The hyperfine ground state of a vacancy with 15 nuclei

A spin 1, S₁, has H = Σ A S₁·I (model values, MHz) with 6 × ¹¹B (I = 3/2, A = 20), 6 × ¹¹B (I = 3/2, A = 3) and 3 × ¹¹B (I = 3/2, A = 1). Bound the lowest energy E₀.

Bounds are rounded outwards (lower ones down, upper ones up), term by term in the sums for δ. Errors come from the printed bounds.

E₀ is at least the sum of the minima of H's parts, and for spins a ≤ b a dot product lies between −a(b+1) and ab. Nucleus by nucleus, E₀ ≥ −6×20×1×(3/2 + 1) − 6×3×1×(3/2 + 1) − 3×1×1×(3/2 + 1) = −352.5.

Call the groups' total spins S₂ to S₄. A star of bonds has no sign problem, so by Perron–Frobenius the ground state has each at its largest size, K = 6×3/2 = 9 for S₂, 6×3/2 = 9 for S₃ and 3×3/2 = 9/2 for S₄. Lieb–Mattis gives its total spin, S = |9 + 9 + 9/2 − 1| = 43/2. The collinear state gives E₀ ≤ −1×(20×9 + 3×9 + 1×9/2) = −211.5, and group by group E₀ ≥ −20×1×(9 + 1) − 3×1×(9 + 1) − 1×1×(9/2 + 1) = −235.5.

Slice the couplings into nested layers, each with one coupling to a sum of spins S(…):
  17 S₁·S₂ ≥ −17×1×(9 + 1) = −170
  2 S₁·S(2,3) ≥ −2×1×(18 + 1) = −38
  S₁·S(2,3,4) ≥ −1×1×(45/2 + 1) = −23.5
So E₀ ≥ −231.5.

Split S₁ into 2 spins 1/2, and minimize each alone. For spin 1/2 and A > 0 the ground state has every group up and the central spin down, mixed with single flip-flops. Its energy is −ΣAK/2 − δ, where the secular equation reads δ = Σ A²K/(2ΣAK + 2δ − A). Here 2ΣAK = 423 and A²K = 20²×9 = 3600, 3²×9 = 81, 1²×9/2 = 4.5. The right side falls with δ, so upper and lower bounds alternate, starting from half the largest A:
  δ ≤ 10 gives δ ≥ 3600/423 + 81/440 + 4.5/442 ≥ 8.51 + 0.184 + 0.01 = 8.704
  δ ≥ 8.704 gives δ ≤ 3600/420.408 + 81/437.408 + 4.5/439.408 ≤ 8.564 + 0.186 + 0.011 = 8.761
So E₀ ≥ −2×(423/4 + 8.761) = −229.022.

From above, couple spins of sizes a and b to c (a ⊗ b → c), step by step. In a coupled state Sᵢ acts as gᵢS(X) (projection theorem), with g = 1 at first. Joining X to Y adds the energy G times the product S(X)·S(Y), where G = Σ A gᵢgⱼ over the bonds between them:
  Align S(3,4) to 27/2: g = 1/3 for spin 9/2 and 2/3 for spin 9.
  S₁ with S₂, 1 ⊗ 9 → 8: product (72 − 2 − 90)/2 = −10, G = 20, energy −200; g scales by (2 − 10)/72 = −1/9 and 10/9.
  S(1,2) with S(3,4), 8 ⊗ 27/2 → 43/2: product (483.75 − 72 − 195.75)/2 = 108, G = 3×(−1/9)×(2/3) + 1×(−1/9)×(1/3) = −7/27, energy −28.
So E₀ ≤ −200 − 28 = −228, with S = 43/2.

Diagonalizing 10 states certifies −228.924 ≤ E₀ ≤ −228.923 MHz. Measured from the upper end, and relative to the 17.423 that it gains below the collinear state, the errors are 709% for nuclei, 38% for groups, 15% for layers, 0.57% for δ and 5.3% for the coupled state. At total Sᶻ = 43/2, ⟨Sᶻ⟩ ≈ −0.918 for S₁, 8.919 for S₂, 8.998 for S₃ and 4.500 for S₄, which add up to it apart from rounding.